Magnetization steps of spins 1 on a chain of three edge-sharing tetrahedra

All 8 sites have spin s = 1. H = Σ J Sᵢ·Sⱼ over 16 bonds:
J = 1 on 1–2, 1–3, 1–4, 2–3, 2–4, 3–4, 3–5, 3–6, 4–5, 4–6, 5–6, 5–7, 5–8, 6–7, 6–8, 7–8
Bound the lowest energy E(S) of each total spin. With M the total Sᶻ, which M are provably the ground state's in H − hM?

Bounds on E(S) are rounded outwards (lower ones down, upper ones up), and the largest ε is rounded up. Gaps, steps and percentages come from the printed numbers.

The polarized state has E(8) = 16×1 = 16. A magnon Σ uᵢS⁻ᵢ lowers this by ε if εuᵢ = Σⱼ J sⱼ(uᵢ − uⱼ). Here Σⱼ J sⱼ is 3 on {1,2,7,8} and 5 on {3,4,5,6}, which leads to ε(ε − 4)³(ε − 6)²(ε² − 8ε + 8) = 0. The largest ε is the top root of ε² − 8ε + 8, just under 6.8285. With each spin split into 2s spins 1/2, magnons are bosons whose hard cores and SᶻSᶻ repulsion (J > 0) only raise the energy, so E(8 − k) ≥ 16 − 6.8285k, and ε is the saturation field.

For S = 6, split H − 6M into solvable pieces, whose minima add up to a lower bound. S(A) sums the spins on the sites A, and a ⊗ b → c gives the sizes of two spins and of their sum. M′ is a piece's own M:
  −S₁·S₂ is least at 1 ⊗ 1 → 2: −1; likewise S₇·S₈
  0.5 S(1,2,3)² − 3M′ is least at spin 2: 0.5×6 − 3×2 = −3; likewise S(1,2,4)², S(5,7,8)² and S(6,7,8)²
  0.5 S(3,4,5,6)² − 3M′ is least at spin 2: 0.5×6 − 3×2 = −3
Bonds in several pieces get their full J: 2×1 − 1 = 1 on 1–2 (and bonds equivalent by symmetry). The pieces' fields total 2×3 = 6 on every site. Subtract the squares' s(s+1) terms, 16. The sum is −2×1 − 4×3 − 3 − 16 = −33, so at M = S, E(S) ≥ −33 + 6S.

A moment bound minimizes ⟨H⟩ requiring only ⟨O†O⟩ ≥ 0 for spin polynomials O of a given degree (at degree 3, scalars and vectors on connected sites), and that S² acts as S(S+1) in the moments used. From degree 2 it also uses two facts about a sector's lowest state: ⟨[H, Sᵢ·Sⱼ×Sₖ]⟩ = 0, and ⟨[O, [H, O]]⟩ ≥ 0 for O = Σ c Sᵢ·Sⱼ. At S = 6 the sizes are 6 (<0.1 s), 53 (<0.1 s) and 188 (0.2 s) moments. Certified bounds on E(S), with the pieces retuned for each S:
S | multiplets | magnons ≥ | pieces ≥ | degree 1 ≥ | degree 2 ≥ | degree 3 ≥ | trial ≤
7 | 7 | 9.171 | 9.000 | 2.552 | 9.149 | 9.171 | 9.172
6 | 28 | 2.343 | 3.000 | −2.690 | 3.329 | 3.376 | 3.377
5 | 76 | −4.486 | −2.637 | −6.948 | −1.462 | −1.388 | −1.385
4 | 154 | −11.314 | −6.889 | −10.267 | −5.227 | −5.127 | −5.122
3 | 238 | −18.143 | −10.000 | −12.726 | −7.964 | −7.868 | −7.863
2 | 280 | −24.971 | −12.000 | −14.431 | −9.762 | −9.692 | −9.688
1 | 232 | −31.800 | −13.000 | −15.493 | −10.853 | −10.796 | −10.747
0 | 91 | −38.628 | −14.000 | −16.001 | −11.356 | −11.222 | −11.221

Relative to the spectrum's width, about 16 + 11.221 = 27.221, the worst gaps to the trial energies are 101% for magnons (at S = 0), 10% for pieces (at S = 0), 24% for degree 1 (at S = 7), 0.50% for degree 2 (at S = 0) and 0.18% for degree 3 (at S = 1).

M = S is lowest wherever its trial energy − hS is below the lower bound − hS′ of every other spin S′. That proves these steps below saturation:
  M = 0 between h = 0 and −10.796 + 11.221 = 0.425
  M = 1 between h = −10.747 + 11.222 = 0.475 and −9.692 + 10.747 = 1.055
  M = 2 between h = −9.688 + 10.796 = 1.108 and −7.868 + 9.688 = 1.82
  M = 3 between h = −7.863 + 9.692 = 1.829 and −5.127 + 7.863 = 2.736
  M = 4 between h = −5.122 + 7.868 = 2.746 and −1.388 + 5.122 = 3.734
  M = 5 between h = −1.385 + 5.127 = 3.742 and 3.376 + 1.385 = 4.761
  M = 6 between h = 3.377 + 1.388 = 4.765 and 9.171 − 3.377 = 5.794
  M = 7 between h = 9.172 − 3.376 = 5.796 and 16 − 9.172 = 6.828
The widest of these, at 7/8 of the full M, spans 15% of the saturation field.